# Completing a square for each off-diagonal term: 2 electrons in 3 orbitals of CrFH₅ with its Cr–H7 bond stretched to 1.95 Å

CrFH₅, octahedral at the metal, with its Cr–H7 bond stretched from 1.65 to 1.95 Å. Its heavy atoms lie in the xy plane. Bond lengths in Å: Cr–H3, Cr–H6 1.65. We keep 2 electrons in 3 localized RHF/def2-SVP orbitals, and freeze the other 36. Filled in the mean field: 1 = s(H6) − s(H7). Empty: 2 = dx²−y²(Cr) + s(H3) − s(H6) − s(H7), 3 = dyz(Cr).

H = Σ h_pq E_pq + ½ Σ (pq|rs) (E_pq E_rs − δ_qr E_ps), where E_pq = a†_p↑ a_q↑ + a†_p↓ a_q↓. It is defined by these rounded integrals, in units of 10 millihartree, with h_pq = h_qp and (pq|rs) = (qp|rs) = (rs|pq). Any others are zero.
h11 = −78, h22 = −55, h33 = −60, h12 = −5
(11|11) = 37, (11|22) = 34, (11|33) = 29, (22|22) = 37, (22|33) = 36, (33|33) = 69
(12|12) = 12, (23|23) = 1
(11|12) = 5, (33|12) = −2

Proved bounds are rounded outwards, the gaps between them come from the printed numbers, and a number after “at most” is rounded up. Means, estimates and other approximate numbers below are rounded one at a time, so a list of them can miss its exact total in the last digit, and one that shows as zero may just be small. The bounds and gains that are used to compare choices come from unrounded coefficients, so a proof with rounded ones can differ from them. Choices that are combined are tuned again together, so their gains do not simply add.

The aim is to bound the lowest energy E with one up and one down electron from below, by using the Cauchy–Schwarz inequality to trade every term that moves electrons for terms that only count them.

## A trial state

H is small enough to diagonalize numerically, so we use the ground state and its energy to choose a short trial state, allowing up to nine configurations and 30 determinants in all. For an upper bound, mix these configurations, where |↑↓0⟩ means a†_1↑ a†_2↓ acting on the vacuum, and so on:
φ1 = |200⟩
φ2 = |020⟩
φ3 = |↑↓0⟩ − |↓↑0⟩
The determinant |200⟩ has the energy −2·78 + 37 = −119. By the Slater–Condon rules, the lower triangle of ⟨φi|H + 119|φj⟩ is
φ1: 0
φ2: 12, 46
φ3: 0, −10, 64
Take ψ = 50 φ1 − 13 φ2 − 2 φ3. Then ⟨ψ|H + 119|ψ⟩ = −8090 and ⟨ψ|ψ⟩ = 2677, so E ≤ −119 − 8090/2677 ≤ −122.02.

## The terms to pay for

Write a1 = a_1↑ and b1 = a_1↓, x1 = a1†a1 and y1 = b1†b1 for their occupations, x1′ = 1 − x1, and so on. Let D be the part of H that is diagonal in these occupations. The ground state can be taken even or odd under reversing all spins. Then a term and its mirror image have the same mean, so we add their coefficients, and we average over each determinant and its mirror image. Measured from −119, D has the values
|200⟩ 0, |↑0↓⟩ 10, |↑↓0⟩ 20, |0↑↓⟩ 40, |020⟩ 46, |002⟩ 68

The amplitude of a single hop can depend on the other occupations. Wherever the hop can act, we can rewrite it by using x + x′ = 1 and the fixed numbers of electrons: the x add up to 1 and the y add up to 1. We choose the form whose pieces will be cheapest, which usually means factors that are rarely 1 in ψ:
a2†a1: −10 + 10 y1 − 4 x3 − 4 y3 becomes −10 y2 − 14 y3

The rest of H is then Σ t (X + X†), with these terms.

| term | X | t | 2t ⟨X⟩ in ψ |
| --- | --- | --- | --- |
| 1 | a1†b2†b1a2 | 12 | 0.04 |
| 2 | a2†b2†b1a1 | 12 | −5.83 |
| 3 | a2†b3†b2a3 | 1 | 0.00 |
| 4 | a3†b3†b2a2 | 1 | 0.00 |
| 5 | y2a2†a1 | −10 | −0.19 |
| 6 | y3a2†a1 | −14 | 0.00 |

## Choosing how to factor each term

If X = ±A†B, and α and β are positive with αβ ≥ t², then
α A†A + β B†B + t (X + X†) = (αA ± tB)†(αA ± tB)/α + (β − t²/α) B†B ≥ 0.
So the term can be traded for −α A†A − β B†B, which is diagonal. In a state where these two have the means p and q, the best ratio is α/β = q/p, and the trade costs 2|t| √(pq). We want the factoring with the smallest pq, among those with at most two fermion operators in each factor. To estimate p and q, use ψ, adding 0.001 to the probability of every determinant, without normalizing again, so that none is free.

Term 1, a1†b2†b1a2:
(b2a1)†(b1a2): ⟨x1y2⟩ ≈ 0.0025 and ⟨x2y1⟩ ≈ 0.0025, which costs about 0.06
−(b1†a1)†(b2†a2): ⟨x1y1′⟩ ≈ 0.0035 and ⟨x2y2′⟩ ≈ 0.0035, which costs about 0.08
(a2†a1)†(b2†b1): ⟨x1x2′⟩ ≈ 0.9384 and ⟨y1y2′⟩ ≈ 0.9384, which costs about 22.52
(b1†b2)†(a1†a2): ⟨y1′y2⟩ ≈ 0.0676 and ⟨x1′x2⟩ ≈ 0.0676, which costs about 1.62
−(a2†b2)†(a1†b1): ⟨x2′y2⟩ ≈ 0.0035 and ⟨x1′y1⟩ ≈ 0.0035, which costs about 0.08
(a2†b1†)†(a1†b2†): ⟨x2′y1′⟩ ≈ 0.0055 and ⟨x1′y2′⟩ ≈ 0.0055, which costs about 0.13
Take (b2a1)†(b1a2).

Term 2, a2†b2†b1a1:
(b2a2)†(b1a1): ⟨x2y2⟩ ≈ 0.0641 and ⟨x1y1⟩ ≈ 0.9349, which costs about 5.88
−(b1†a2)†(b2†a1): ⟨x2y1′⟩ ≈ 0.06513 and ⟨x1y2′⟩ ≈ 0.93588, which costs about 5.93
(a1†a2)†(b2†b1): ⟨x1′x2⟩ ≈ 0.06762 and ⟨y1y2′⟩ ≈ 0.93838, which costs about 6.05
(b1†b2)†(a2†a1): ⟨y1′y2⟩ ≈ 0.06762 and ⟨x1x2′⟩ ≈ 0.93838, which costs about 6.05
−(a1†b2)†(a2†b1): ⟨x1′y2⟩ ≈ 0.06513 and ⟨x2′y1⟩ ≈ 0.93588, which costs about 5.93
(a1†b1†)†(a2†b2†): ⟨x1′y1′⟩ ≈ 0.067 and ⟨x2′y2′⟩ ≈ 0.938, which costs about 6.02
Take (b2a2)†(b1a1).

Term 5, y2a2†a1:
(b2a2)†(b2a1): ⟨x2y2⟩ ≈ 0.0641 and ⟨x1y2⟩ ≈ 0.0025, which costs about 0.25
−(a1†b2)†(a2†b2): ⟨x1′y2⟩ ≈ 0.0651 and ⟨x2′y2⟩ ≈ 0.0035, which costs about 0.30
(y2)†(a2†a1): ⟨y2⟩ ≈ 0.0676 and ⟨x1x2′⟩ ≈ 0.9384, which costs about 5.04
(a1†a2)†(y2): ⟨x1′x2⟩ ≈ 0.0676 and ⟨y2⟩ ≈ 0.0676, which costs about 1.35
Take (b2a2)†(b2a1).

Term 6, y3a2†a1:
(b3a2)†(b3a1): ⟨x2y3⟩ ≈ 0.001 and ⟨x1y3⟩ ≈ 0.001, which costs about 0.03
−(a1†b3)†(a2†b3): ⟨x1′y3⟩ ≈ 0.002 and ⟨x2′y3⟩ ≈ 0.002, which costs about 0.06
(y3)†(a2†a1): ⟨y3⟩ ≈ 0.003 and ⟨x1x2′⟩ ≈ 0.938, which costs about 1.49
(a1†a2)†(y3): ⟨x1′x2⟩ ≈ 0.068 and ⟨y3⟩ ≈ 0.003, which costs about 0.40
Take (b3a2)†(b3a1).

## Balancing the squares

Factor the other terms by the same rule. The bound will be the lowest value of what is left of D, so no determinant may be lowered too far. Each proof is tuned with a small margin for rounding and a slight preference for small α and β, which can lower its bound a little. With the ratios that suit ψ, |↑↓0⟩ would be left at about −17.4. Shifting the ratios numerically, to make the lowest value as high as possible, gives these.

| term | t | X | α A†A | β B†B | slack in ψ |
| --- | --- | --- | --- | --- | --- |
| 1 | 12 | (b2a1)†(b1a2) | 12 x1y2 | 12 x2y1 | 0.07 |
| 2 | 12 | (b2a2)†(b1a1) | 44.5 x2y2 | 3.24 x1y1 | 0.01 |
| 3 | 1 | (b3a2)†(b2a3) | x2y3 | x3y2 | 0.00 |
| 4 | 1 | (b3a3)†(b2a2) | 25 x3y3 | 0.04 x2y2 | 0.00 |
| 5 | −10 | (b2a2)†(b2a1) | 4.49 x2y2 | 22.3 x1y2 | 0.12 |
| 6 | −14 | (b3a2)†(b3a1) | 14 x2y3 | 14 x1y3 | 0.00 |

What is left of D is
|200⟩ −3.24, |↑0↓⟩ 3, |↑↓0⟩ −3.15, |0↑↓⟩ 32, |020⟩ −3.03, |002⟩ 43
Its lowest value gives E ≥ −119 − 3.24 = −122.24. That is at most 0.22 below the upper bound. The slacks in the table account for 0.20, and determinants that are left above the lowest for 0.01. Rounding accounts for the remaining 0.01.

## Looking for better squares

No ratios can do much better with these squares, because they can't rule out a mixture of determinants with about these probabilities, each including its mirror image, in which the terms lower the energy by as much as the squares allow:
|200⟩ 0.909, |↑↓0⟩ 0.026, |020⟩ 0.065, |002⟩ 0.000013
These are rounded, and any under 0.000001 are left out, so they may not add up to exactly 1.

A new square can help only if it rules that mixture out.
- Another factoring can help only if its pq is smaller for the mixture.
- Putting 1 = a†a + aa† between A† and B, for any spin orbital, gives factors with one more fermion operator, which lower fewer determinants.
- A square of two products lets its term lower the energy, whatever its sign in ψ. If the term doesn't really lower the energy, add a third product that cancels the other two on ψ. Its cross terms change other terms' coefficients.

For each term, we scan all the other factorings, and all the ways to insert 1 just once in its present factoring, to find which cost least for the mixture. We also scan the terms' factors for a third product that cancels well. The candidates are the most promising few of each kind, judged by their costs and by the terms' signs in ψ.

With the best unrounded ratios, the squares so far give about −122.22. Here are the candidates that the scan picks, with costs from the unrounded probabilities, and each with the rise from that when all the ratios are balanced again (computed, not proved).
1. Factor some of term 1 as −(b1†a1)†(b2†a2). Its cost for the mixture goes from 0.31 to 0.31. Rise: 0.00.
2. Square b2a1 + b1a2 − 0.31 b2a2 for term 1. That term's full cost for the mixture is 0.31, and it contributes 0.04 in ψ. Rise: 0.19.
3. Factor some of term 2 as −(b1†a2)†(b2†a1). Its cost for the mixture goes from 5.85 to 5.85. Rise: 0.00.
We add them in turn, largest rise first, and keep up to four that each gain more than 0.03 plus 6% of the gap to the upper bound, both alone and on top of those already kept. If together they close less than 15% of that gap, we keep none.
Take candidate 2, for a bound of about −122.03.

We scan again, and try two candidates, but none raises the bound by as much as 0.01 (computed, not proved).

## The improved proof

With |A|² = A†A, subtract
12|b2a1 + b1a2 − 0.31 b2a2|², which takes 12 x1y2 + 12 x2y1 + 1.1532 x2y2 from D
That leaves t = 0 for term 1 and t = −2.56 for term 5.

| term | t | X | α A†A | β B†B | slack in ψ |
| --- | --- | --- | --- | --- | --- |
| 2 | 12 | (b2a2)†(b1a1) | 47.4 x2y2 | 3.04 x1y1 | 0.00 |
| 3 | 1 | (b3a2)†(b2a3) | x2y3 | x3y2 | 0.00 |
| 4 | 1 | (b3a3)†(b2a2) | 24 x3y3 | 0.05 x2y2 | 0.00 |
| 5 | −2.56 | (b2a2)†(b2a1) | 0.32 x2y2 | 21 x1y2 | 0.00 |
| 6 | −14 | (b3a2)†(b3a1) | 14 x2y3 | 14 x1y3 | 0.00 |

What is left of D is
|200⟩ −3.04, |↑0↓⟩ 3, |↑↓0⟩ −2.5, |0↑↓⟩ 32, |020⟩ −2.9232, |002⟩ 44
Its lowest value gives E ≥ −119 − 3.04 = −122.04. That is at most 0.02 below the upper bound. The slacks in the table account for 0.00, the squares of three products for 0.00, and determinants that are left above the lowest for 0.01. Rounding accounts for the remaining 0.01.

## Result

So −122.04 ≤ E ≤ −122.02 is proved for this Hamiltonian. The window is 0.02 wide (about 0.20 millihartree), against the 3.02 by which the upper bound lies below the lowest determinant. Diagonalizing in floating point gives E ≈ −122.03, which isn't part of the proof.

# The same method for the π electrons of thionyl imide with its N–S bond stretched to 2.45 Å

Thionyl imide (HNOS, SMILES N=S=O), with its N–S bond stretched from 1.52 to 2.45 Å. Bond lengths in Å: S–O 1.44. We keep 4 electrons in 3 localized RHF/def2-SVP orbitals, and freeze the other 28. Filled in the mean field: 1 = π(S–O), 2 = p(N). Empty: 3 = π*(S–O).

H = Σ h_pq E_pq + ½ Σ (pq|rs) (E_pq E_rs − δ_qr E_ps), where E_pq = a†_p↑ a_q↑ + a†_p↓ a_q↓. It is defined by these rounded integrals, in units of 10 millihartree, with h_pq = h_qp and (pq|rs) = (qp|rs) = (rs|pq). Any others are zero.
h11 = −147, h22 = −140, h33 = −117, h13 = 7, h23 = 1
(11|11) = 54, (11|22) = 18, (11|33) = 47, (22|22) = 65, (22|33) = 20, (33|33) = 46
(13|13) = 15, (23|23) = 1
(11|12) = −1, (11|13) = −10, (11|23) = 3, (22|13) = 2, (22|23) = −6, (33|13) = −4, (33|23) = 3
(12|13) = 1

The aim is to bound the lowest energy E with two up and two down electrons from below, by using the Cauchy–Schwarz inequality to trade every term that moves electrons for terms that only count them.

## A trial state

H is small enough to diagonalize numerically, so we use the ground state and its energy to choose a short trial state, allowing up to nine configurations and 30 determinants in all. For an upper bound, mix these configurations, where |220⟩ means a†_1↑ a†_1↓ a†_2↑ a†_2↓ acting on the vacuum, and so on:
φ1 = |220⟩
φ2 = |022⟩
The determinant |220⟩ has the energy −2·147 − 2·140 + 54 + 65 + 4·18 = −383. By the Slater–Condon rules, the lower triangle of ⟨φi|H + 383|φj⟩ is
φ1: 0
φ2: 15, 58
Take ψ = 20 φ1 − 5 φ2. Then ⟨ψ|H + 383|ψ⟩ = −1550 and ⟨ψ|ψ⟩ = 425, so E ≤ −383 − 1550/425 ≤ −386.64.

## The terms to pay for

The ground state can be taken even or odd under reversing all spins. Then a term and its mirror image have the same mean, so we add their coefficients, and we average over each determinant and its mirror image. Measured from −383, D has the values
|220⟩ 0, |2↑↓⟩ 21, |↑2↓⟩ 26, |↑↓2⟩ 44, |022⟩ 58, |202⟩ 113

The amplitude of a single hop can depend on the other occupations. Wherever the hop can act, we can rewrite it by using x + x′ = 1 and the fixed numbers of electrons: the x′ add up to 1 and the y′ add up to 1. We choose the form whose pieces will be cheapest, which usually means factors that are rarely 1 in ψ:
a2†a1: −2 y1 becomes −2 y2′ − 2 y3′
a3†a1: 14 − 20 y1 + 4 x2 + 4 y2 − 8 y3 becomes 14 y1′ − 10 y2′ + 2 y3′
a3†a2: 2 + 4 x1 + 6 y1 − 12 y2 + 6 y3 becomes 18 y2′

The rest of H is then Σ t (X + X†), with these terms.

| term | X | t | 2t ⟨X⟩ in ψ |
| --- | --- | --- | --- |
| 1 | a1†b3†b1a2 | 2 | 0.00 |
| 2 | a1†b3†b1a3 | 15 | 0.00 |
| 3 | a2†b3†b1a1 | 2 | 0.00 |
| 4 | a2†b3†b2a3 | 1 | 0.00 |
| 5 | a3†b3†b1a1 | 15 | −7.06 |
| 6 | a3†b3†b2a2 | 1 | 0.00 |
| 7 | y2′a2†a1 | −2 | 0.00 |
| 8 | y3′a2†a1 | −2 | 0.00 |
| 9 | y1′a3†a1 | 14 | 0.00 |
| 10 | y2′a3†a1 | −10 | 0.00 |
| 11 | y3′a3†a1 | 2 | 0.00 |
| 12 | y2′a3†a2 | 18 | 0.00 |

## Choosing how to factor each term

Term 2, a1†b3†b1a3:
(b3a1)†(b1a3): ⟨x1y3⟩ ≈ 0.004 and ⟨x3y1⟩ ≈ 0.004, which costs about 0.12
−(b1†a1)†(b3†a3): ⟨x1y1′⟩ ≈ 0.002 and ⟨x3y3′⟩ ≈ 0.002, which costs about 0.06
(a3†a1)†(b3†b1): ⟨x1x3′⟩ ≈ 0.9442 and ⟨y1y3′⟩ ≈ 0.9442, which costs about 28.33
(b1†b3)†(a1†a3): ⟨y1′y3⟩ ≈ 0.0618 and ⟨x1′x3⟩ ≈ 0.0618, which costs about 1.85
−(a3†b3)†(a1†b1): ⟨x3′y3⟩ ≈ 0.002 and ⟨x1′y1⟩ ≈ 0.002, which costs about 0.06
(a3†b1†)†(a1†b3†): ⟨x3′y1′⟩ ≈ 0.001 and ⟨x1′y3′⟩ ≈ 0.001, which costs about 0.03
Take (a3†b1†)†(a1†b3†).

Term 3, a2†b3†b1a1:
(b3a2)†(b1a1): ⟨x2y3⟩ ≈ 0.0628 and ⟨x1y1⟩ ≈ 0.9452, which costs about 0.97
−(b1†a2)†(b3†a1): ⟨x2y1′⟩ ≈ 0.061 and ⟨x1y3′⟩ ≈ 0.943, which costs about 0.96
(a1†a2)†(b3†b1): ⟨x1′x2⟩ ≈ 0.062 and ⟨y1y3′⟩ ≈ 0.944, which costs about 0.97
(b1†b3)†(a2†a1): ⟨y1′y3⟩ ≈ 0.062 and ⟨x1x2′⟩ ≈ 0.003, which costs about 0.05
−(a1†b3)†(a2†b1): ⟨x1′y3⟩ ≈ 0.061 and ⟨x2′y1⟩ ≈ 0.002, which costs about 0.04
(a1†b1†)†(a2†b3†): ⟨x1′y1′⟩ ≈ 0.060 and ⟨x2′y3′⟩ ≈ 0.001, which costs about 0.03
Take (a1†b1†)†(a2†b3†).

Term 5, a3†b3†b1a1:
(b3a3)†(b1a1): ⟨x3y3⟩ ≈ 0.0628 and ⟨x1y1⟩ ≈ 0.9452, which costs about 7.31
−(b1†a3)†(b3†a1): ⟨x3y1′⟩ ≈ 0.06082 and ⟨x1y3′⟩ ≈ 0.94318, which costs about 7.19
(a1†a3)†(b3†b1): ⟨x1′x3⟩ ≈ 0.0618 and ⟨y1y3′⟩ ≈ 0.9442, which costs about 7.25
(b1†b3)†(a3†a1): ⟨y1′y3⟩ ≈ 0.0618 and ⟨x1x3′⟩ ≈ 0.9442, which costs about 7.25
−(a1†b3)†(a3†b1): ⟨x1′y3⟩ ≈ 0.06082 and ⟨x3′y1⟩ ≈ 0.94318, which costs about 7.19
(a1†b1†)†(a3†b3†): ⟨x1′y1′⟩ ≈ 0.0598 and ⟨x3′y3′⟩ ≈ 0.9422, which costs about 7.12
Take (a1†b1†)†(a3†b3†).

Term 9, y1′a3†a1:
(b1†a3)†(b1†a1): ⟨x3y1′⟩ ≈ 0.061 and ⟨x1y1′⟩ ≈ 0.002, which costs about 0.31
−(a1†b1†)†(a3†b1†): ⟨x1′y1′⟩ ≈ 0.060 and ⟨x3′y1′⟩ ≈ 0.001, which costs about 0.22
(y1′)†(a3†a1): ⟨y1′⟩ ≈ 0.0618 and ⟨x1x3′⟩ ≈ 0.9442, which costs about 6.76
(a1†a3)†(y1′): ⟨x1′x3⟩ ≈ 0.0618 and ⟨y1′⟩ ≈ 0.0618, which costs about 1.73
Take −(a1†b1†)†(a3†b1†).

Term 10, y2′a3†a1:
(b2†a3)†(b2†a1): ⟨x3y2′⟩ ≈ 0.002 and ⟨x1y2′⟩ ≈ 0.002, which costs about 0.04
−(a1†b2†)†(a3†b2†): ⟨x1′y2′⟩ ≈ 0.001 and ⟨x3′y2′⟩ ≈ 0.001, which costs about 0.02
(y2′)†(a3†a1): ⟨y2′⟩ ≈ 0.003 and ⟨x1x3′⟩ ≈ 0.944, which costs about 1.06
(a1†a3)†(y2′): ⟨x1′x3⟩ ≈ 0.062 and ⟨y2′⟩ ≈ 0.003, which costs about 0.27
Take −(a1†b2†)†(a3†b2†).

## Balancing the squares

Factor the other terms by the same rule. With the ratios that suit ψ, |↑2↓⟩ would be left at about −75.8. Shifting the ratios numerically, to make the lowest value as high as possible, gives these.

| term | t | X | α A†A | β B†B | slack in ψ |
| --- | --- | --- | --- | --- | --- |
| 1 | 2 | (a2†b1†)†(a1†b3†) | 36 x2′y1′ | 0.12 x1′y3′ | 0.00 |
| 2 | 15 | (a3†b1†)†(a1†b3†) | 15 x3′y1′ | 15 x1′y3′ | 0.00 |
| 3 | 2 | (a1†b1†)†(a2†b3†) | 0.2 x1′y1′ | 21 x2′y3′ | 0.01 |
| 4 | 1 | (a3†b2†)†(a2†b3†) | x3′y2′ | x2′y3′ | 0.00 |
| 5 | 15 | (a1†b1†)†(a3†b3†) | 52.7 x1′y1′ | 4.27 x3′y3′ | 0.06 |
| 6 | 1 | (a2†b2†)†(a3†b3†) | 78 x2′y2′ | 0.02 x3′y3′ | 0.02 |
| 7 | −2 | −(a1†b2†)†(a2†b2†) | 2.36 x1′y2′ | 1.7 x2′y2′ | 0.00 |
| 8 | −2 | −(a1†b3†)†(a2†b3†) | 0.29 x1′y3′ | 14 x2′y3′ | 0.00 |
| 9 | 14 | −(a1†b1†)†(a3†b1†) | 9.61 x1′y1′ | 20.4 x3′y1′ | 0.57 |
| 10 | −10 | −(a1†b2†)†(a3†b2†) | 24.4 x1′y2′ | 4.1 x3′y2′ | 0.00 |
| 11 | 2 | −(a1†b3†)†(a3†b3†) | 10 x1′y3′ | 0.4 x3′y3′ | 0.38 |
| 12 | 18 | −(a2†b2†)†(a3†b2†) | 37.1 x2′y2′ | 8.74 x3′y2′ | 0.00 |

What is left of D is
|220⟩ −4.69, |2↑↓⟩ −3.92, |↑2↓⟩ −4.405, |↑↓2⟩ 12.62, |022⟩ −4.51, |202⟩ −3.8
Its lowest value gives E ≥ −383 − 4.69 = −387.69. That is at most 1.05 below the upper bound. The slacks in the table account for 1.04, and determinants that are left above the lowest for 0.01.

## Looking for better squares

No ratios can do much better with these squares, because they can't rule out a mixture of determinants with about these probabilities, each including its mirror image, in which the terms lower the energy by as much as the squares allow:
|220⟩ 0.865, |2↑↓⟩ 0.0011, |↑2↓⟩ 0.064, |↑↓2⟩ 0.000080, |022⟩ 0.069, |202⟩ 0.00013
These are rounded, and any under 0.000001 are left out, so they may not add up to exactly 1.

With the best unrounded ratios, the squares so far give about −387.65. Here are the candidates that the scan picks, with costs from the unrounded probabilities, and each with the rise from that when all the ratios are balanced again (computed, not proved).
1. Factor some of term 4 as (b2†b3)†(a2†a3). Its cost for the mixture goes from 0.00 to 0.00. Rise: 0.00.
2. Factor some of term 9 as (b1†a3)†(b1†a1). Its cost for the mixture goes from 1.32 to 1.32. Rise: 0.00.
3. Square a1†b1† − a3†b1† + 0.25 a3†b3† for term 9. That term's full cost for the mixture is 1.32, and it contributes 0.00 in ψ. Rise: 0.88.
Take candidate 3, for a bound of about −386.77.

We scan again, and try two candidates, but none raises the bound by as much as 0.01 (computed, not proved).

## The improved proof

With |A|² = A†A, subtract
8|a1†b1† − a3†b1† + 0.25 a3†b3†|², which takes 8 x1′y1′ + 8 x3′y1′ + 0.5 x3′y3′ from D
That leaves t = 13 for term 5, t = 6 for term 9 and t = 0 for term 11.

| term | t | X | α A†A | β B†B | slack in ψ |
| --- | --- | --- | --- | --- | --- |
| 1 | 2 | (a2†b1†)†(a1†b3†) | 14 x2′y1′ | 0.29 x1′y3′ | 0.00 |
| 2 | 15 | (a3†b1†)†(a1†b3†) | 15 x3′y1′ | 15 x1′y3′ | 0.00 |
| 3 | 2 | (a1†b1†)†(a2†b3†) | 0.17 x1′y1′ | 24 x2′y3′ | 0.01 |
| 4 | 1 | (a3†b2†)†(a2†b3†) | x3′y2′ | x2′y3′ | 0.00 |
| 5 | 13 | (a1†b1†)†(a3†b3†) | 51.6 x1′y1′ | 3.28 x3′y3′ | 0.00 |
| 6 | 1 | (a2†b2†)†(a3†b3†) | 83 x2′y2′ | 0.02 x3′y3′ | 0.02 |
| 7 | −2 | −(a1†b2†)†(a2†b2†) | 2.3 x1′y2′ | 1.74 x2′y2′ | 0.00 |
| 8 | −2 | −(a1†b3†)†(a2†b3†) | 0.57 x1′y3′ | 7.1 x2′y3′ | 0.00 |
| 9 | 6 | −(a1†b1†)†(a3†b1†) | 1.76 x1′y1′ | 20.5 x3′y1′ | 0.10 |
| 10 | −10 | −(a1†b2†)†(a3†b2†) | 19.6 x1′y2′ | 5.11 x3′y2′ | 0.00 |
| 12 | 18 | −(a2†b2†)†(a3†b2†) | 30.8 x2′y2′ | 10.52 x3′y2′ | 0.00 |

What is left of D is
|220⟩ −3.8, |2↑↓⟩ −3.365, |↑2↓⟩ −3.68, |↑↓2⟩ 26.05, |022⟩ −3.53, |202⟩ −2.54
Its lowest value gives E ≥ −383 − 3.8 = −386.8. That is at most 0.16 below the upper bound. The slacks in the table account for 0.13, the squares of three products for 0.00, and determinants that are left above the lowest for 0.02. Rounding accounts for the remaining 0.01.

## Result

So −386.80 ≤ E ≤ −386.64 is proved for this Hamiltonian. The window is 0.16 wide (about 1.6 millihartree), against the 3.64 by which the upper bound lies below the lowest determinant. Diagonalizing in floating point gives E ≈ −386.68, which isn't part of the proof.

# The same method for 6 electrons in 4 orbitals of carbonyl ylide

Carbonyl ylide (C₂H₄O, SMILES C=[O+][CH2-], with its heavy atoms numbered from the left). Bond lengths in Å: C1–O, O–C3 1.28. We keep 6 electrons in 4 localized RHF/def2-SVP orbitals, and freeze the other 18. Filled in the mean field: 1 = sp(O), 2 = π(C1–O–C3), 3 = p(C1) − p(C3). Empty: 4 = π*(C1–O–C3). Only the repulsion integrals that round to at least 40 millihartree in size are kept, and the mean field of the others is included in h.

H = Σ h_pq E_pq + ½ Σ (pq|rs) (E_pq E_rs − δ_qr E_ps), where E_pq = a†_p↑ a_q↑ + a†_p↓ a_q↓. It is defined by these rounded integrals, in units of 5 millihartree, with h_pq = h_qp and (pq|rs) = (qp|rs) = (rs|pq). Any others are zero.
h11 = −688, h22 = −618, h33 = −383, h44 = −445, h24 = 122
(11|11) = 175, (11|22) = 123, (11|33) = 64, (11|44) = 93, (22|22) = 120, (22|33) = 71, (22|44) = 94, (33|33) = 75, (33|44) = 77, (44|44) = 89
(12|12) = 9, (23|23) = 11, (24|24) = 23, (34|34) = 27
(11|24) = −38, (22|24) = −30, (44|24) = −10
(23|34) = 16

The aim is to bound the lowest energy E with three up and three down electrons from below, by using the Cauchy–Schwarz inequality to trade every term that moves electrons for terms that only count them.

## A trial state

H is small enough to diagonalize numerically, so we use the ground state and its energy to choose a short trial state, allowing up to nine configurations and 30 determinants in all. For an upper bound, mix these configurations, where |2↑2↓⟩ means a†_1↑ a†_1↓ a†_2↑ a†_3↑ a†_3↓ a†_4↓ acting on the vacuum, and so on:
φ1 = |2220⟩
φ2 = |2202⟩
φ3 = |2022⟩
φ4 = |2↑2↓⟩ − |2↓2↑⟩
The determinant |2220⟩ has the energy −2·688 − 2·618 − 2·383 + 175 + 120 + 75 + 4·123 + 4·64 + 4·71 − 2·9 − 2·11 = −2016. By the Slater–Condon rules, the lower triangle of ⟨φi|H + 2016|φj⟩ is
φ1: 0
φ2: 27, 74
φ3: 23, 11, 205
φ4: 0, −32, 40, 230
Take ψ = 100 φ1 − 32 φ2 − 9 φ3 − 3 φ4. Then ⟨ψ|H + 2016|ψ⟩ = −117397 and ⟨ψ|ψ⟩ = 11123, so E ≤ −2016 − 117397/11123 ≤ −2026.55.

## The terms to pay for

The ground state can be taken even or odd under reversing all spins. Then a term and its mirror image have the same mean, so we add their coefficients, and we average over each determinant and its mirror image. Measured from −2016, D has the values
|2220⟩ 0, |22↑↓⟩ 32, |2202⟩ 74, |↑22↓⟩ 88, |2↑2↓⟩ 92, |↑2↓2⟩ 103, |2↑↓2⟩ 113, |2022⟩ 205, |↑↓22⟩ 205, |0222⟩ 254

The amplitude of a single hop can depend on the other occupations. Wherever the hop can act, we can rewrite it by using x + x′ = 1 and the fixed numbers of electrons: the x′ add up to 1 and the y′ add up to 1. We choose the form whose pieces will be cheapest, which usually means factors that are rarely 1 in ψ:
a4†a2: 244 − 76 x1 − 76 y1 − 60 y2 − 32 x3 − 20 y4 becomes 56 y1′ + 40 y2′ − 20 y3′

The rest of H is then Σ t (X + X†), with these terms.

| term | X | t | 2t ⟨X⟩ in ψ |
| --- | --- | --- | --- |
| 1 | a1†b2†b1a2 | 9 | 0.00 |
| 2 | a2†b2†b1a1 | 9 | 0.00 |
| 3 | a2†b3†b2a3 | 11 | 0.00 |
| 4 | a2†b4†b3a3 | 32 | −0.55 |
| 5 | a2†b4†b2a4 | 23 | 0.04 |
| 6 | a3†b3†b2a2 | 11 | 0.57 |
| 7 | a3†b4†b3a2 | 32 | 0.00 |
| 8 | a3†b4†b3a4 | 27 | 0.00 |
| 9 | a4†b4†b2a2 | 23 | −3.72 |
| 10 | a4†b4†b3a3 | 27 | −15.54 |
| 11 | y1′a4†a2 | 56 | 0.00 |
| 12 | y2′a4†a2 | 40 | 0.19 |
| 13 | y3′a4†a2 | −20 | 0.00 |

## Choosing how to factor each term

Term 4, a2†b4†b3a3:
(b4a2)†(b3a3): ⟨x2y4⟩ ≈ 0.1019 and ⟨x3y3⟩ ≈ 0.9169, which costs about 19.56
−(b3†a2)†(b4†a3): ⟨x2y3′⟩ ≈ 0.095 and ⟨x3y4′⟩ ≈ 0.903, which costs about 18.75
(a3†a2)†(b4†b3): ⟨x2x3′⟩ ≈ 0.0961 and ⟨y3y4′⟩ ≈ 0.9038, which costs about 18.86
(b3†b4)†(a2†a3): ⟨y3′y4⟩ ≈ 0.0961 and ⟨x2′x3⟩ ≈ 0.0121, which costs about 2.18
−(a3†b4)†(a2†b3): ⟨x3′y4⟩ ≈ 0.0951 and ⟨x2′y3⟩ ≈ 0.0111, which costs about 2.08
(a3†b3†)†(a2†b4†): ⟨x3′y3′⟩ ≈ 0.0931 and ⟨x2′y4′⟩ ≈ 0.0018, which costs about 0.83
Take (a3†b3†)†(a2†b4†).

Term 6, a3†b3†b2a2:
(b3a3)†(b2a2): ⟨x3y3⟩ ≈ 0.917 and ⟨x2y2⟩ ≈ 1.000, which costs about 21.07
−(b2†a3)†(b3†a2): ⟨x3y2′⟩ ≈ 0.011 and ⟨x2y3′⟩ ≈ 0.095, which costs about 0.71
(a2†a3)†(b3†b2): ⟨x2′x3⟩ ≈ 0.012 and ⟨y2y3′⟩ ≈ 0.096, which costs about 0.75
(b2†b3)†(a3†a2): ⟨y2′y3⟩ ≈ 0.012 and ⟨x2x3′⟩ ≈ 0.096, which costs about 0.75
−(a2†b3)†(a3†b2): ⟨x2′y3⟩ ≈ 0.011 and ⟨x3′y2⟩ ≈ 0.095, which costs about 0.71
(a2†b2†)†(a3†b3†): ⟨x2′y2′⟩ ≈ 0.0083 and ⟨x3′y3′⟩ ≈ 0.0931, which costs about 0.61
Take (a2†b2†)†(a3†b3†).

Term 9, a4†b4†b2a2:
(b4a4)†(b2a2): ⟨x4y4⟩ ≈ 0.1083 and ⟨x2y2⟩ ≈ 1.0001, which costs about 15.14
−(b2†a4)†(b4†a2): ⟨x4y2′⟩ ≈ 0.0103 and ⟨x2y4′⟩ ≈ 0.9020, which costs about 4.43
(a2†a4)†(b4†b2): ⟨x2′x4⟩ ≈ 0.0121 and ⟨y2y4′⟩ ≈ 0.9038, which costs about 4.81
(b2†b4)†(a4†a2): ⟨y2′y4⟩ ≈ 0.0121 and ⟨x2x4′⟩ ≈ 0.9038, which costs about 4.81
−(a2†b4)†(a4†b2): ⟨x2′y4⟩ ≈ 0.0103 and ⟨x4′y2⟩ ≈ 0.9020, which costs about 4.43
(a2†b2†)†(a4†b4†): ⟨x2′y2′⟩ ≈ 0.00828 and ⟨x4′y4′⟩ ≈ 0.90004, which costs about 3.97
Take (a2†b2†)†(a4†b4†).

Term 10, a4†b4†b3a3:
(b4a4)†(b3a3): ⟨x4y4⟩ ≈ 0.1083 and ⟨x3y3⟩ ≈ 0.9169, which costs about 17.02
−(b3†a4)†(b4†a3): ⟨x4y3′⟩ ≈ 0.095 and ⟨x3y4′⟩ ≈ 0.903, which costs about 15.82
(a3†a4)†(b4†b3): ⟨x3′x4⟩ ≈ 0.096 and ⟨y3y4′⟩ ≈ 0.904, which costs about 15.91
(b3†b4)†(a4†a3): ⟨y3′y4⟩ ≈ 0.096 and ⟨x3x4′⟩ ≈ 0.904, which costs about 15.91
−(a3†b4)†(a4†b3): ⟨x3′y4⟩ ≈ 0.095 and ⟨x4′y3⟩ ≈ 0.903, which costs about 15.82
(a3†b3†)†(a4†b4†): ⟨x3′y3′⟩ ≈ 0.0931 and ⟨x4′y4′⟩ ≈ 0.9000, which costs about 15.63
Take (a3†b3†)†(a4†b4†).

Term 12, y2′a4†a2:
(b2†a4)†(b2†a2): ⟨x4y2′⟩ ≈ 0.0103 and ⟨x2y2′⟩ ≈ 0.0038, which costs about 0.50
−(a2†b2†)†(a4†b2†): ⟨x2′y2′⟩ ≈ 0.0083 and ⟨x4′y2′⟩ ≈ 0.0018, which costs about 0.31
(y2′)†(a4†a2): ⟨y2′⟩ ≈ 0.01209 and ⟨x2x4′⟩ ≈ 0.90385, which costs about 8.36
(a2†a4)†(y2′): ⟨x2′x4⟩ ≈ 0.0121 and ⟨y2′⟩ ≈ 0.0121, which costs about 0.97
Take −(a2†b2†)†(a4†b2†).

## Balancing the squares

Factor the other terms by the same rule. With the ratios that suit ψ, |2022⟩ would be left at about −93.5. Shifting the ratios numerically, to make the lowest value as high as possible, gives these.

| term | t | X | α A†A | β B†B | slack in ψ |
| --- | --- | --- | --- | --- | --- |
| 1 | 9 | (a2†b1†)†(a1†b2†) | 9 x2′y1′ | 9 x1′y2′ | 0.00 |
| 2 | 9 | (a1†b1†)†(a2†b2†) | 119 x1′y1′ | 0.69 x2′y2′ | 0.01 |
| 3 | 11 | (a3†b2†)†(a2†b3†) | 11 x3′y2′ | 11 x2′y3′ | 0.00 |
| 4 | 32 | (a3†b3†)†(a2†b4†) | 9.4 x3′y3′ | 109 x2′y4′ | 0.40 |
| 5 | 23 | (a4†b2†)†(a2†b4†) | 23 x4′y2′ | 23 x2′y4′ | 0.07 |
| 6 | 11 | (a2†b2†)†(a3†b3†) | 28 x2′y2′ | 4.33 x3′y3′ | 1.17 |
| 7 | 32 | (a2†b3†)†(a3†b4†) | 45.8 x2′y3′ | 22.36 x3′y4′ | 0.00 |
| 8 | 27 | (a4†b3†)†(a3†b4†) | 27 x4′y3′ | 27 x3′y4′ | 0.00 |
| 9 | 23 | (a2†b2†)†(a4†b4†) | 159 x2′y2′ | 3.33 x4′y4′ | 0.43 |
| 10 | 27 | (a3†b3†)†(a4†b4†) | 73.4 x3′y3′ | 9.94 x4′y4′ | 0.16 |
| 11 | 56 | −(a2†b1†)†(a4†b1†) | 56 x2′y1′ | 56 x4′y1′ | 0.00 |
| 12 | 40 | −(a2†b2†)†(a4†b2†) | 29.69 x2′y2′ | 53.9 x4′y2′ | 0.45 |
| 13 | −20 | −(a2†b3†)†(a4†b3†) | 28.6 x2′y3′ | 13.99 x4′y3′ | 0.00 |

What is left of D is
|2220⟩ −13.27, |22↑↓⟩ −13.175, |2202⟩ −13.13, |↑22↓⟩ 60, |2↑2↓⟩ −12.45, |↑2↓2⟩ 103, |2↑↓2⟩ 64.8, |2022⟩ −12.38, |↑↓22⟩ 168, |0222⟩ 135
Its lowest value gives E ≥ −2016 − 13.27 = −2029.27. That is at most 2.72 below the upper bound. The slacks in the table account for 2.69, and determinants that are left above the lowest for 0.02. Rounding accounts for the remaining 0.01.

## Looking for better squares

No ratios can do much better with these squares, because they can't rule out a mixture of determinants with about these probabilities, each including its mirror image, in which the terms lower the energy by as much as the squares allow:
|2220⟩ 0.849, |2202⟩ 0.114, |2↑2↓⟩ 0.019, |2022⟩ 0.018, |0222⟩ 0.000020
These are rounded, and any under 0.000001 are left out, so they may not add up to exactly 1.

With the best unrounded ratios, the squares so far give about −2029.20. Here are the candidates that the scan picks, with costs from the unrounded probabilities, and each with the rise from that when all the ratios are balanced again (computed, not proved).
1. Factor some of term 1 as −(b1†a1)†(b2†a2). Its cost for the mixture goes from 0.00 to 0.00. Rise: 0.00.
2. Factor some of term 3 as −(b2†a2)†(b3†a3). Its cost for the mixture goes from 0.00 to 0.00. Rise: 0.00.
3. Square a2†b2† + a3†b3† + 0.41 a4†b4† for term 6. That term's full cost for the mixture is 0.98, and it contributes 0.57 in ψ. Rise: 1.64.
4. Square a2†b2† + a4†b4† + 2.8 a3†b3† for term 9. That term's full cost for the mixture is 5.61, and it contributes −3.72 in ψ. Rise: 1.64.
5. Square a2†b2† − a4†b2† − 0.38 a3†b3† for term 12. That term's full cost for the mixture is 1.04, and it contributes 0.19 in ψ. Rise: 0.00.
Take candidate 3, for a bound of about −2027.56.

What can't be ruled out now is a mixture of determinants with about these probabilities, each including its mirror image, in which the terms lower the energy by as much as the squares allow:
|2220⟩ 0.872, |2202⟩ 0.102, |2↑2↓⟩ 0.016, |2022⟩ 0.010, |0222⟩ 0.000012
These are rounded, and any under 0.000001 are left out, so they may not add up to exactly 1.

With the best unrounded ratios, the squares so far give about −2027.56. Here are the candidates that the scan picks, with costs from the unrounded probabilities, and each with the rise from that when all the ratios are balanced again (computed, not proved).
1. Factor some of term 1 as −(b1†a1)†(b2†a2). Its cost for the mixture goes from 0.00 to 0.00. Rise: 0.00.
2. Factor some of term 3 as −(b2†a2)†(b3†a3). Its cost for the mixture goes from 0.00 to 0.00. Rise: 0.00.
3. Square a4†b2† + a2†b4† + 0.67 a2†b2† for term 5. That term's full cost for the mixture is 0.36, and it contributes 0.04 in ψ. Rise: 0.00.
4. Square a2†b2† + a4†b4† + 2.8 a3†b3† for term 9. That term's full cost for the mixture is 4.35, and it contributes −3.72 in ψ. Rise: 0.00.
5. Square a2†b2† − a4†b2† − 0.38 a3†b3† for term 12. That term's full cost for the mixture is 0.72, and it contributes 0.19 in ψ. Rise: 0.90.
Take candidate 5, for a bound of about −2026.66.

We allow only two rounds, so we stop here.

## The improved proof

With |A|² = A†A, subtract
56.1|a2†b2† + a3†b3† + 0.41 a4†b4†|², which takes 56.1 x2′y2′ + 56.1 x3′y3′ + 9.43041 x4′y4′ from D
81|a2†b2† − a4†b2† − 0.38 a3†b3†|², which takes 81 x2′y2′ + 81 x4′y2′ + 11.6964 x3′y3′ from D
That leaves t = 1.22 for term 4, t = −14.32 for term 6, t = −0.001 for term 9, t = 3.999 for term 10 and t = −41 for term 12.

| term | t | X | α A†A | β B†B | slack in ψ |
| --- | --- | --- | --- | --- | --- |
| 1 | 9 | (a2†b1†)†(a1†b2†) | 9 x2′y1′ | 9 x1′y2′ | 0.00 |
| 2 | 9 | (a1†b1†)†(a2†b2†) | 73 x1′y1′ | 1.11 x2′y2′ | 0.01 |
| 3 | 11 | (a3†b2†)†(a2†b3†) | 11 x3′y2′ | 11 x2′y3′ | 0.00 |
| 4 | 1.22 | (a3†b3†)†(a2†b4†) | 0.2 x3′y3′ | 7.7 x2′y4′ | 0.00 |
| 5 | 23 | (a4†b2†)†(a2†b4†) | 23 x4′y2′ | 23 x2′y4′ | 0.07 |
| 6 | −14.32 | (a2†b2†)†(a3†b3†) | 52.8 x2′y2′ | 3.89 x3′y3′ | 0.00 |
| 7 | 32 | (a2†b3†)†(a3†b4†) | 53.3 x2′y3′ | 19.22 x3′y4′ | 0.00 |
| 8 | 27 | (a4†b3†)†(a3†b4†) | 27 x4′y3′ | 27 x3′y4′ | 0.00 |
| 9 | −0.001 | (a2†b2†)†(a4†b4†) | 0.01 x2′y2′ | 0.01 x4′y4′ | 0.01 |
| 10 | 3.999 | (a3†b3†)†(a4†b4†) | 12 x3′y3′ | 1.34 x4′y4′ | 0.01 |
| 11 | 56 | −(a2†b1†)†(a4†b1†) | 56 x2′y1′ | 56 x4′y1′ | 0.00 |
| 12 | −41 | −(a2†b2†)†(a4†b2†) | 23.99 x2′y2′ | 70.1 x4′y2′ | 0.03 |
| 13 | −20 | −(a2†b3†)†(a4†b3†) | 33.3 x2′y3′ | 12.02 x4′y3′ | 0.00 |

What is left of D is
|2220⟩ −10.78041, |22↑↓⟩ −10.62, |2202⟩ −9.8864, |↑22↓⟩ 60, |2↑2↓⟩ −10.4, |↑2↓2⟩ 103, |2↑↓2⟩ 58.7, |2022⟩ −10.01, |↑↓22⟩ 168, |0222⟩ 181
Its lowest value gives E ≥ −2016 − 10.78041 = −2026.78041. That is at most 0.24 below the upper bound. The slacks in the table account for 0.13, the squares of three products for 0.00, and determinants that are left above the lowest for 0.09. Rounding accounts for the remaining 0.02.

## Result

So, rounding outwards, −2026.79 ≤ E ≤ −2026.55 is proved for this Hamiltonian. The window is 0.24 wide (about 1.2 millihartree), against the 10.55 by which the upper bound lies below the lowest determinant. Diagonalizing in floating point gives E ≈ −2026.56, which isn't part of the proof.